The quadrupole moment Θ_xx of stannylene from energy bounds alone

Stannylene, SnH₂, lies in the yz plane, with z pointing from Sn along the bisector of its two equal bonds. It has Sn–H = 1.79 Å and ∠HSnH = 90°. Ĥ is the Coulomb Hamiltonian of 6 electrons (18 more are frozen) in 10 orbitals: 5a₁² 3b₂² 6a₁² of Hartree–Fock (RHF) in def2-TZVP (whose core potential replaces a further 28 electrons, not counted in the labels), and the span of their 7 most occupied MP2 natural virtuals. Its rounded integrals define a finite-basis problem, not the continuum one. Energies are in mEh, with totals counted from E(RHF) = −214.475 Eh. The Fock levels are 5a₁ −611, 3b₂ −406, 6a₁ −321, 3b₁ 90, 4b₂ 249, 7a₁ 379, 8a₁ 442, 4b₁ 527, 9a₁ 537 and 5b₂ 603. Percentages are uncertified weights of vectors in excitations i → a of the RHF determinant (only the largest are listed).

ψ is the lowest of 1338 ¹A₁ states (in C₂v), and A is the quadrupole moment Θ_xx, ½Σq(3x² − r²) over all charges q, about the centre of nuclear charge (in ea₀²). Operators are projected on these states. Enclose ⟨A⟩ in ψ from the concavity of the lowest energy of Ĥ + λA, using a sharp floor under the second level and these trial states, found anew at each λ in fixed orbitals: configuration interaction truncated by excitation rank. Bounds are rounded outwards. Widths are taken from the printed bounds; other table entries, intermediate steps and diagnostics use unrounded values.

As exceptions, the worked example's bounds on ⟨A⟩, its δ, each λ* and ratios quoted in the text come from the printed numbers. The Ritz bound U is rounded up, and Temple's L down.

Shell by shell, RHF gives −10.983 (nuclei and frozen electrons) + 2×1.749 (5a₁) + 2×4.209 (3b₂) + 2×2.436 (6a₁) ≈ 5.81. A's spectrum lies between A₋ = −16.9 and A₊ = 28. With ψ as a trial state, the lowest ¹A₁ level of Ĥ + λ(A − 5.8) obeys E₀(λ) ≤ E₀(0) + λ(⟨A⟩ − 5.8). So ⟨A⟩ is enclosed by a Ritz bound U ≥ E₀(0) and Temple's L = E − σ²/(β − E) ≤ E₀(±λ), where E and σ are a trial state's mean energy and spread. β is the second level (at λ = 0, 86% 6a₁² → 3b₁²) rounded down, and is proved by an untimed Cholesky factorization after lifting the lowest state. λ is in mEh per ea₀².

CISDT (334 functions) has U = −64.5. At λ = 10, L = −71.90 − 71.377²/(174 + 71.90) ≈ −92.7, so ⟨A⟩ ≥ 5.8 + (−92.7 + 64.5)/10 ≈ 2.9. At λ = −20, L = −76.74 − 57.816²/(325 + 76.74) ≈ −85.1, so ⟨A⟩ ≤ 5.8 + (−64.5 + 85.1)/20 ≈ 6.9.
λ | E | σ | β | L | ⟨A⟩
−100 | −491.2 | 76.7 | −177 | −509.9 | ≤ 10.3
−50 | −163.9 | 46.0 | 233 | −169.2 | ≤ 7.9
−20 | −76.7 | 57.8 | 325 | −85.1 | ≤ 6.9
−10 | −66.1 | 63.4 | 332 | −76.3 | ≤ 7.0
−5 | −64.2 | 65.9 | 309 | −75.9 | ≤ 8.1
0 | −64.5 | 68.0 | 267 | −78.5 | –
2 | −65.3 | 68.7 | 249 | −80.4 | ≥ −2.2
5 | −67.1 | 69.8 | 222 | −84.0 | ≥ 1.9
10 | −71.9 | 71.4 | 174 | −92.7 | ≥ 2.9
20 | −88.3 | 75.1 | 73 | −123.2 | ≥ 2.8
50 | −273.9 | 148 | −180 | −508.5 | ≥ −3.1

Summed over excited states, the uncertified curvature −E₀″(0) is χ = 2×1.96²/484 (38% 6a₁ → 7a₁) + 2×1.68²/637 (26% 6a₁ → 9a₁) + 2×2.02²/666 (53% 5a₁ → 7a₁) + 2×3.06²/780 (52% 3b₂ → 5b₂) + … ≈ 0.0891. If the uncertainty δ = U − L(0) = 14.0 and χ stayed constant, ±λ would give a width of 2δ/λ + χλ, which is least, 3.2, at λ* = √(28.0/0.0891) ≈ 18. Of the actual 4.0, rounding aside, about 56% comes from the errors of L, 35% from curvature and the rest from the error of U.

For each trial space, trying round λ in a range set by λ*, the excitation gap and A's spread, and with the width in units of 0.334, the distance from RHF's 5.805 to the uncertified true 5.471:
trial | dimension | ms each | δ | λ* | best λ tried | lower | upper | width
RHF | 1 | <0.1 | 270 | 78 | 10, −20 | A₋ | 20 | 110
CISD | 86 | 0.5 | 18 | 20 | 10, −20 | 2.2 | 7.4 | 16
CISDT | 334 | 4 | 14 | 18 | 10, −20 | 2.9 | 6.9 | 12
CISDTQ | 820 | 40 | 0.32 | 2.7 | ±2 | 5.20 | 5.72 | 1.6
CISDTQ5 | 1196 | 150 | 0.19 | 2.1 | ±2 | 5.27 | 5.65 | 1.1

From CISDT to CISDTQ5, δ shrinks 74-fold and the width 11-fold. The RHF value, 5.805, is first excluded by CISDTQ, and CISDTQ5 proves that correlation in this space lowers ⟨A⟩ by 0.15 to 0.54 ea₀². ⟨A⟩ is positive, as CISD is the first to prove. Of the uncertified shift, −0.334, changes of occupation (chiefly 5a₁ −0.030, 3b₂ −0.042, 6a₁ −0.071, 3b₁ +0.048 and 4b₂ +0.038) supply −0.186. The other −0.148 is off-diagonal, A_pq times the density matrix, with its largest terms from 5a₁–7a₁ (2×2.50×(−0.0241) ≈ −0.12), 3b₂–4b₂ (2×1.93×(−0.0254) ≈ −0.098) and 6a₁–7a₁ (2×1.29×0.0174 ≈ 0.045).

Varying Sn–H, with new orbitals, CISDTQ5 gives:
Sn–H | RHF value | β − U | δ | λ | lower | upper
1.60 Å | 5.46 | 337 | 0.15 | ±2 | 5.02 | 5.30
1.79 Å | 5.81 | 334 | 0.19 | ±2 | 5.27 | 5.65
2.10 Å | 6.69 | 299 | 0.32 | ±2 | 5.88 | 6.54
2.40 Å | 7.96 | 228 | 0.70 | ±2 | 6.5 | 7.8